Bounds on the charge gap of 1,4-diphenylbutadiene in the Hubbard model

The molecule is C₁₆H₁₄, with the SMILES C(C=Cc1ccccc1)=Cc1ccccc1. Its 16 carbons, numbered in that order, have one π orbital each, and the 17 bonds are 1–2–…–9, 10–11–…–16, 1–10, 4–9 and 11–16. The Hamiltonian is H = −t Σ hᵢⱼ + U Σ nᵢ↑nᵢ↓, where hᵢⱼ = Σσ (c†ᵢσ cⱼσ + h.c.) hops along a bond. Here t = 1 and U = 4, so energies are in units of t.

E(N) is the lowest energy of this finite lattice model with N π electrons and any spin. We bound Δ = E(17) + E(15) − 2E(16), the model's ionization energy less its electron affinity.

Bounds are rounded outwards (lower ones down, upper ones up). Differences and percentages come from the printed numbers.

The Hückel levels are ±2.1829, ±2.1227, ±1.6673, ±1.3417, ±1 (three times) and ±0.3859, so 16 free electrons close a shell below a gap of 0.7718. The graph is bipartite, so particle–hole symmetry gives E(17) = E(15) + 4.

energy | N = 15 | N = 16 | N = 17 | second difference
free electrons | −21.0151 | −21.4010 | −21.0151 | 0.7718
least interaction energy | 0 | 0 | 4 | 4
best determinant found (upper bounds) | −8.780 | −7.933 | −4.780 | 2.306
matrix-product state (upper bounds) | −11.040 | −9.890 | −7.040 | 1.700

To prove Δ > 0, lower bounds on E(15) and E(17) must add up to more than 2×(−9.890) = −19.780. For each N we minimize ⟨H⟩ over moments for which ⟨A†B⟩ is a positive semidefinite matrix and ⟨A†(Σnᵢ − N)⟩ = 0, averaging over the eight permutations of the atoms that preserve H, and verify the dual solution in interval arithmetic. For N = 15 and 17 every multiplet has a member with total Sᶻ = ½, so that is fixed too. Rung 0 draws A and B from 1, cᵢσ, nᵢ, nᵢ↑nᵢ↓, cᵢ↑cᵢ↓ and the spins Sᵢ, and each later rung adds a family, all together with adjoints, spin-rotated images and i ↔ j.

rung | added | most moments | seconds | E(15) ≥ | E(16) ≥ | E(17) ≥ | Δ ≥ | Δ ≤
0 | – | 501 | 1.1 | −21.016 | −21.402 | −17.016 | −18.252 | 24.724
1 | nᵢ↓cᵢ↑ on the 16 atoms | 719 | 1.7 | −12.785 | −11.360 | −8.785 | −1.790 | 4.640
2 | Sᶻᵢcⱼ↑ + S⁻ᵢcⱼ↓ on the 17 bonds | 1486 | 7.7 | −12.023 | −10.608 | −8.023 | −0.266 | 3.136
3 | Sᶻᵢcₖ↑ + S⁻ᵢcₖ↓ on the 20 pairs i, k two bonds apart | 2945 | 39 | −11.788 | −10.338 | −7.788 | 0.204 | 2.596
4 | c†ᵢσ cⱼσ′ and cᵢσ cⱼσ′ on the 17 bonds | 3987 | 77 | −11.777 | −10.329 | −7.777 | 0.226 | 2.578

Rung 3 is the first to prove Δ > 0. By the last, 16 electrons are favoured over both 15 and 17 for every chemical potential between −9.890 + 11.777 = 1.887 and −7.777 + 9.890 = 2.113. The last brackets on the three energies are 0.737, 0.439 and 0.737 wide, which makes that on Δ 2.352 wide, or 138% of the trial states' |Δ|.

Rung 3 gives these bounds when it is told less about the sector.

rung 3 with | E(15) ≥ | E(16) ≥ | E(17) ≥ | Δ ≥ | Δ ≤
no condition on Sᶻ | −11.829 | −10.338 | −7.829 | 0.122 | 2.596
only ⟨Σnᵢ⟩ = N | −11.829 | −10.338 | −7.829 | 0.122 | 2.596

These are some of the last rung's uncertified moments, with the symmetry-averaged trial states' in brackets.

moment | N = 15 | N = 16 | N = 17
⟨n₁⟩ | 0.933 (0.894) | 1.000 (1.000) | 1.067 (1.106)
⟨n₃⟩ | 0.926 (0.877) | 1.000 (1.000) | 1.074 (1.123)
⟨n₄⟩ | 0.927 (0.932) | 1.000 (1.000) | 1.073 (1.069)
⟨n₅⟩ | 0.939 (0.951) | 1.000 (1.000) | 1.061 (1.048)
⟨n₆⟩ | 0.948 (0.971) | 1.000 (1.000) | 1.052 (1.029)
⟨n₇⟩ | 0.939 (0.953) | 1.000 (1.000) | 1.061 (1.047)
Σ⟨nᵢ↑nᵢ↓⟩ | 1.337 (1.539) | 1.696 (1.768) | 2.337 (2.539)

For other values of U rung 2 gives:

U | E(15) | E(16) | E(17) | Δ ≥ | trial Δ | Δ ≤
1 | [−17.889, −17.768] | [−17.775, −17.675] | [−16.889, −16.768] | 0.572 | 0.814 | 1.014
2 | [−15.407, −15.029] | [−14.808, −14.508] | [−13.407, −13.029] | 0.202 | 0.958 | 1.558
8 | [−8.679, −7.212] | [−6.386, −5.564] | [−0.679, 0.788] | 1.770 | 4.704 | 6.348
16 | [−6.194, −4.784] | [−3.409, −2.887] | [9.806, 11.216] | 9.386 | 12.206 | 13.250